The bottom of a frustrated band on an infinite decorated chain of four sites per cell

The operator cᵢ† puts a particle on site i. H is the sum of h over all shifts of the site numbers by multiples of 4. Enclose the lowest one-particle energy E₀ for
  (a) h = (−c₁†c₃ − c₂†c₄ + c₃†c₄ − c₄†c₅ + c₄†c₇ + c₄†c₈ + h.c.) − c₁†c₁ − c₂†c₂ + 2c₃†c₃ + c₄†c₄
  (b) h = (c₁†c₃ + 2c₂†c₄ + 2c₃†c₄ + 2c₄†c₅ + c₄†c₇ + c₄†c₈ + h.c.) + c₃†c₃
  (c) h = (2c₁†c₃ − 2c₂†c₄ + c₃†c₄ + 2c₄†c₅ + c₄†c₇ − 2c₄†c₈ + h.c.) − c₁†c₁ − c₂†c₂ − c₃†c₃ − c₄†c₄
  (d) h = (c₁†c₃ − c₂†c₄ − c₃†c₄ − c₄†c₅ − c₄†c₇ − c₄†c₈ + h.c.) + 2c₁†c₁ + 2c₃†c₃

Bounds are rounded outwards (lower ones down, upper ones up). Percentages come from the rounded numbers as printed.

(a) For amplitudes that gain a phase z = exp(ik) per cell, H becomes
  [−1, 0, −1, −z⁻¹]
  [0, −1, 0, −1]
  [−1, 0, 2, 1 + z⁻¹]
  [−z, −1, 1 + z, 1 + z + z⁻¹]
Making every hopping negative can only lower E₀, as replacing ψ by |ψ| shows. The least ratio Hψ/ψ of any positive ψ is then a lower bound (Barta). With all hoppings negative and z = 1, (4, 3, 3, 6) goes to (−13, −9, −10, −19), so E₀ ≥ −10/3 ≥ −3.34.

With the true signs, and x = cos k in [−1, 1], the leading minors of H + 2.5 are
  1.5
  2.25
  8.625
  15.75x + 16.1875 ≥ 0.4375, least at x = −1
The last is never negative and the others are positive, so by Sylvester's criterion E₀ ≥ −2.5. But det(H + 2.4) = 13.328x + 12.1216 is −1.2064 at x = −1, so a level lies below −2.4.

Hence −2.5 ≤ E₀ ≤ −2.4, a gap of 3.8% of the upper bound's depth below the spectrum's mean (at 1/4). Numerically (uncertified) E₀ ≈ −2.4759, so the upper bound has 76% of the slack.

(b) Now H(z) is
  [0, 0, 1, 2z⁻¹]
  [0, 0, 0, 2]
  [1, 0, 1, 2 + z⁻¹]
  [2z, 2, 2 + z, z + z⁻¹]
With all hoppings negative and z = 1, (4, 3, 5, 8) goes to (−21, −16, −23, −45), so E₀ ≥ −45/8 ≥ −5.63.

With the true signs, the leading minors of H + 4.3 are
  4.3
  18.49
  93.697
  147.834x + 149.3271 ≥ 1.4931, least at x = −1
So E₀ ≥ −4.3. But det(H + 4.2) = 138.096x + 125.4976 is −12.5984 at x = −1, so a level lies below −4.2.

Hence −4.3 ≤ E₀ ≤ −4.2, a gap of 2.2% of the upper bound's depth below the spectrum's mean (at 1/4). Numerically E₀ ≈ −4.2899, so the upper bound has 90% of the slack.

(c) Now H(z) is
  [−1, 0, 2, 2z⁻¹]
  [0, −1, 0, −2]
  [2, 0, −1, 1 + z⁻¹]
  [2z, −2, 1 + z, −1 − 2z − 2z⁻¹]
With all hoppings negative and z = 1, (4, 3, 4, 9) goes to (−30, −21, −30, −67), so E₀ ≥ −15/2 = −7.5.

With the true signs, the leading minors of H + 6.8 are
  5.8
  33.64
  171.912
  −708.528x + 723.0896 ≥ 14.5616, least at x = 1
So E₀ ≥ −6.8. But det(H + 6.7) = −668.952x + 662.3401 is −6.6119 at x = 1, so a level lies below −6.7.

Hence −6.8 ≤ E₀ ≤ −6.7, a gap of 1.8% of the upper bound's depth below the spectrum's mean (at −1). Numerically E₀ ≈ −6.7324, so the lower bound has 68% of the slack.

(d) Now H(z) is
  [2, 0, 1, −z⁻¹]
  [0, 0, 0, −1]
  [1, 0, 2, −1 − z⁻¹]
  [−z, −1, −1 − z, −z − z⁻¹]
With all hoppings negative and z = 1, (2, 2, 3, 7) goes to (−6, −7, −10, −24), so E₀ ≥ −7/2 = −3.5.

With the true signs, the leading minors of H + 3.2 are
  5.2
  16.64
  83.328
  −193.536x + 197.0896 ≥ 3.5536, least at x = 1
So E₀ ≥ −3.2. But det(H + 3.1) = −180.482x + 174.1061 is −6.3759 at x = 1, so a level lies below −3.1.

Hence −3.2 ≤ E₀ ≤ −3.1, a gap of 2.4% of the upper bound's depth below the spectrum's mean (at 1). Numerically E₀ ≈ −3.1657, so the upper bound has 66% of the slack.